# A lower bound for every wave function made of electron pairs in fixed orbitals: 6 electrons in 5 orbitals of pyruvic acid with the three bonds at C4 each 16° out of plane

Pyruvic acid (C₃H₄O₃, SMILES CC(=O)C(=O)O, with its heavy atoms numbered from the left), with the three bonds at C4 each 16° out of plane. Bond lengths in Å: C2–C4 1.54; C4–O5 1.20. We keep 6 electrons in 5 localized RHF/6-31G orbitals, and freeze the other 40. Filled in the mean field: 1 = σ(C2–C4), 2 = π(C4–O5), 3 = p(O5). Empty: 4 = π*(C4–O5), 5 = σ*(C2–C4). Only h_pp and the Coulomb and exchange integrals are kept, as no others matter below.

H = Σ h_pq E_pq + ½ Σ (pq|rs) (E_pq E_rs − δ_qr E_ps), where E_pq = a†_p↑ a_q↑ + a†_p↓ a_q↓. It is defined by these rounded integrals, in units of 10 millihartree, with h_pq = h_qp and (pq|rs) = (qp|rs) = (rs|pq). Any others are zero.
h11 = −285, h22 = −299, h33 = −303, h44 = −247, h55 = −186
(11|11) = 70, (11|22) = 36, (11|33) = 31, (11|44) = 44, (11|55) = 63, (22|22) = 58, (22|33) = 58, (22|44) = 52, (22|55) = 35, (33|33) = 74, (33|44) = 48, (33|55) = 31, (44|44) = 55, (44|55) = 42, (55|55) = 62
(12|12) = 1, (14|14) = 3, (15|15) = 15, (23|23) = 3, (24|24) = 16, (25|25) = 1, (34|34) = 1, (35|35) = 1, (45|45) = 2

Proved bounds are rounded outwards, the gaps between them come from the printed numbers, and a number after “at most” is rounded up. Means, estimates and other approximate numbers below are rounded one at a time, so a list of them can miss its exact total in the last digit, and one that shows as zero may just be small.

Let E be the lowest energy of 6 electrons among states in which each of these orbitals is either empty or doubly occupied (seniority zero). They include perfect pairing, the antisymmetrized geminal power and pair coupled cluster in these orbitals, so a lower bound on E limits the expectation value of H in any of those wave functions.

## Pairs as hard-core bosons

Let b_p = a_p↓ a_p↑ and N_p = b_p†b_p, which is 0 or 1. The b of different orbitals commute, and b_p b_p† = 1 − N_p. On these states
H = Σ_p (2 h_pp + (pp|pp)) N_p + Σ_{p<q} (4 (pp|qq) − 2 K_pq) N_p N_q + Σ_{p<q} K_pq (b_p†b_q + b_q†b_p),
with K_pq = (pq|pq). Count departures from the mean-field state Φ by x_i = 1 − N_i for its filled orbitals and x_a = N_a for its empty ones. Then the first two sums are
D = −1080 + 234 x1 + 172 x2 + 182 x3 + 97 x4 + 172 x5 + 142 x1x2 + 124 x1x3 − 170 x1x4 − 222 x1x5 + 226 x2x3 − 176 x2x4 − 138 x2x5 − 190 x3x4 − 122 x3x5 + 164 x4x5

## A trial state

Moving a pair from i to a raises D by some Δ. If that were the only excitation, it would have the amplitude −t, with t = K/(Δ/2 + √(Δ²/4 + K²)), and would lower the energy by K t. These are the main ones.

| i → a | K | Δ | t | K t |
| --- | --- | --- | --- | --- |
| 1 → 4 | 3 | 161 | 0.019 | 0.06 |
| 1 → 5 | 15 | 184 | 0.08099 | 1.21 |
| 2 → 4 | 16 | 93 | 0.1672 | 2.68 |
| 2 → 5 | 1 | 206 | 0.0049 | 0.00 |
| 3 → 4 | 1 | 89 | 0.011 | 0.01 |
| 3 → 5 | 1 | 232 | 0.004 | 0.00 |

Tuning the amplitudes numerically for the lowest energy gives
ψ = exp(−0.02 b4†b1 − 0.08 b5†b1 − 0.17 b4†b2 − 0.01 b4†b3) Φ.
Summing exactly over its 7 configurations gives ⟨x⟩ ≈ (0.007, 0.028, 0.000, 0.029, 0.006). D has the mean −1076.1489 and the hops −7.7816, both rounded up, so E ≤ −1083.93.

## A nearly linear bound on D

The squares will need a positive multiple of each x, so first get rid of most of D's products. They are large, but they are nearly those of the square of the total charge. With y_i = −x_i and y_a = x_a, the sum Σ y is zero, so we may subtract (Σ λ_p y_p)(Σ y). That takes λ_p + λ_q from the coefficient of each y_p y_q, and λ_p from that of x_p, as x² = x. If every y_p y_q had the same coefficient, taking each λ to be half of it would remove them all. In general we tune the λ numerically for the best final bound, together with the bounds on the products that remain. That tuning allows the square of any combination of the b, or of the b†, and not only the simpler squares in the next section. Tuning the λ, with general squares and nothing rounded, reaches a lower bound of about −1083.96 (computed, not proved). With
λ = (68, 74, 58, 102, 64),
D = −1080 + 166 x1 + 98 x2 + 124 x3 − 5 x4 + 108 x5 − 2 x1x3 − 90 x1x5 + 94 x2x3 − 30 x3x4 − 2 x4x5
Drop the positive products. Bound each negative one by its own x, using x_p (1 − x_q) ≥ 0:
−2 x1x3 ≥ −2 x3, −90 x1x5 ≥ −90 x5, −30 x3x4 ≥ −30 x3, −2 x4x5 ≥ −2 x5
That leaves
D ≥ −1080 + 166 x1 + 98 x2 + 92 x3 − 5 x4 + 16 x5

## Squares that vanish to first order

To first order in its amplitudes, a state like ψ is annihilated by B_i = b_i† + Σ_a t_ia b_a† and by B_a = b_a + Σ_i t_ia b_i. Subtract Σ z_p B_p†B_p from H. That removes the hop between i and a exactly if t_ia = K_ia/(z_i + z_a). The squares of the B also contain z_p x_p + r_p (1 − x_p), where r_p = Σ_q z_q t_pq², which we round up, and the r are what lowers the bound. A hop c between two filled or two empty orbitals becomes a square when |c| (x_p + x_q) is added, so that is taken from the x too. The z should be as large as all this allows. Subtracting μ Σ y trades the filled orbitals' coefficients against the empty ones'. The numerically tuned value μ = −47 leaves room for
z = (118.5, 48.5, 42, 41.8, 62)
B1 = b1† + (3/160.3) b4† + (15/180.5) b5†
B2 = b2† + (16/90.3) b4† + (1/110.5) b5†
B3 = b3† + (1/83.8) b4† + (1/104) b5†
B4 = b4 + (3/160.3) b1 + (16/90.3) b2 + (1/83.8) b3
B5 = b5 + (15/180.5) b1 + (1/110.5) b2 + (1/104) b3

The squares' cross terms also change the hops between two filled or two empty orbitals, to c = K_pq − Σ_s z_s t_ps t_qs. The table below adds up their unrounded sizes for each orbital, and rounds up. The c are about
0.81 for 1–2, −0.06 for 1–3, 2.91 for 2–3, 1.73 for 4–5

| orbital | coefficient of x, with μ | z | r | sizes of its leftover hops | what is left |
| --- | --- | --- | --- | --- | --- |
| 1 | 119 | 118.5 | 0.443 | 0.88 | 0.063 |
| 2 | 51 | 48.5 | 1.318 | 3.73 | 0.088 |
| 3 | 45 | 42 | 0.012 | 2.97 | 0.042 |
| 4 | 42 | 41.8 | 1.571 | 1.74 | 0.031 |
| 5 | 63 | 62 | 0.827 | 1.74 | 0.087 |

No leftover is negative. Hence E ≥ −1080 − 0.443 − 1.318 − 0.012 − 1.571 − 0.827 = −1084.171.

The lower bound is at most 0.25 below the upper bound. Evaluating each nonnegative part in ψ shows where that slack lies.

| part | slack |
| --- | --- |
| the squares for the filled orbitals | 0.01 |
| the squares for the empty orbitals | 0.02 |
| the squares for the leftover hops | 0.19 |
| the products that were dropped or bounded | 0.01 |
| the leftover terms in x, and rounding | 0.01 |
| rounding of the total and of the rows above | 0.01 |

## Putting the other hops to work

A hop K between two filled or two empty orbitals was paid for by the plain square of b_p + b_q or its adjoint, which doesn't vanish on ψ. Use the square of B_p + B_q instead. It pays for part of the main hops as well, and should win back up to about K Σ_s (t_ps + t_qs)².

| hop | K | estimated gain |
| --- | --- | --- |
| 1–2 | 1 | 0.05 |
| 2–3 | 3 | 0.11 |
| 4–5 | 2 | 0.09 |

Do this for 1–2, 2–3 and 4–5. So subtract Σ Z_pq B_p†B_q, where the matrix Z has z on its diagonal and these K off it, and is positive definite. The amplitudes must now solve Σ_j Z_ij t_ja + Σ_b t_ib Z_ba = K_ia, and r_p = Σ t_pq Z_qs t_sp. With μ = −48, take
z = (118.1, 51, 43.8, 44.2, 64.5)
B1 = b1† + 0.0164 b4† + 0.0819 b5†
B2 = b2† + 0.1676 b4† + 0.0048 b5†
B3 = b3† + 0.0054 b4† + 0.009 b5†
B4 = b4 + 0.0164 b1 + 0.1676 b2 + 0.0054 b3
B5 = b5 + 0.0819 b1 + 0.0048 b2 + 0.009 b3

The squares' cross terms also change the hops between two filled or two empty orbitals, to c = K_pq − Z_pq − Σ t_ps Z_su t_uq. The table below adds up their unrounded sizes for each orbital, and rounds up. The c are about
−0.17 for 1–2, −0.05 for 1–3, −0.05 for 2–3, −0.22 for 4–5

| orbital | coefficient of x, with μ | z | r | sizes of its leftover hops | what is left |
| --- | --- | --- | --- | --- | --- |
| 1 | 118 | 118.1 | 0.45 | 0.23 | 0.12 |
| 2 | 50 | 51 | 1.247 | 0.23 | 0.017 |
| 3 | 44 | 43.8 | 0.007 | 0.1 | 0.107 |
| 4 | 43 | 44.2 | 1.477 | 0.23 | 0.047 |
| 5 | 64 | 64.5 | 0.798 | 0.23 | 0.068 |

No leftover is negative. Rounding the amplitudes leaves hops between filled and empty orbitals whose sizes add up to at most 0.023. Hence E ≥ −1080 − 0.45 − 1.247 − 0.007 − 1.477 − 0.798 − 0.023 = −1084.002.

The lower bound is at most 0.08 below the upper bound. Evaluating each nonnegative part in ψ shows where that slack lies.

| part | slack |
| --- | --- |
| the squares for the filled orbitals | 0.01 |
| the squares for the empty orbitals | 0.01 |
| the squares for the leftover hops | 0.01 |
| the products that were dropped or bounded | 0.01 |
| the leftover terms in x, and rounding | 0.03 |
| rounding of the total and of the rows above | 0.01 |

## Testing a natural-orbital functional

Piris's functional PNOF7 prescribes the means of x_p x_q and b_p†b_q directly, without a wave function. Pair the orbitals as 1–5 and 2–4, and let φ_p = √(⟨x_p⟩(1 − ⟨x_p⟩)). The two orbitals of a pair are excited together, with ⟨b_i†b_a⟩ = −φ_i. Orbitals of different pairs are excited independently, and yet have ⟨b_p†b_q⟩ = −φ_p φ_q. With ⟨x⟩ = 0.008 and 0.029 for the pairs, which is near its minimum, and 0 for any other orbital, its energy is about −1084.08. That is below the bound, so no paired state has these means, and some part of the proof must be negative for them.

| part | value for PNOF7 |
| --- | --- |
| the squares for the filled orbitals | −0.06 |
| the squares for the empty orbitals | −0.09 |
| the squares for the leftover hops | 0.03 |
| the products that were dropped or bounded | 0.02 |
| the leftover terms in x, and rounding | 0.03 |
| rounding of the total and of the rows above | −0.01 |

## Result

So, rounding outwards, −1084.01 ≤ E ≤ −1083.93 is proved for this Hamiltonian. The window is 0.08 wide (about 0.80 millihartree), against the 3.93 by which the upper bound lies below the mean-field determinant. Diagonalizing in floating point gives E ≈ −1083.94, which isn't part of the proof.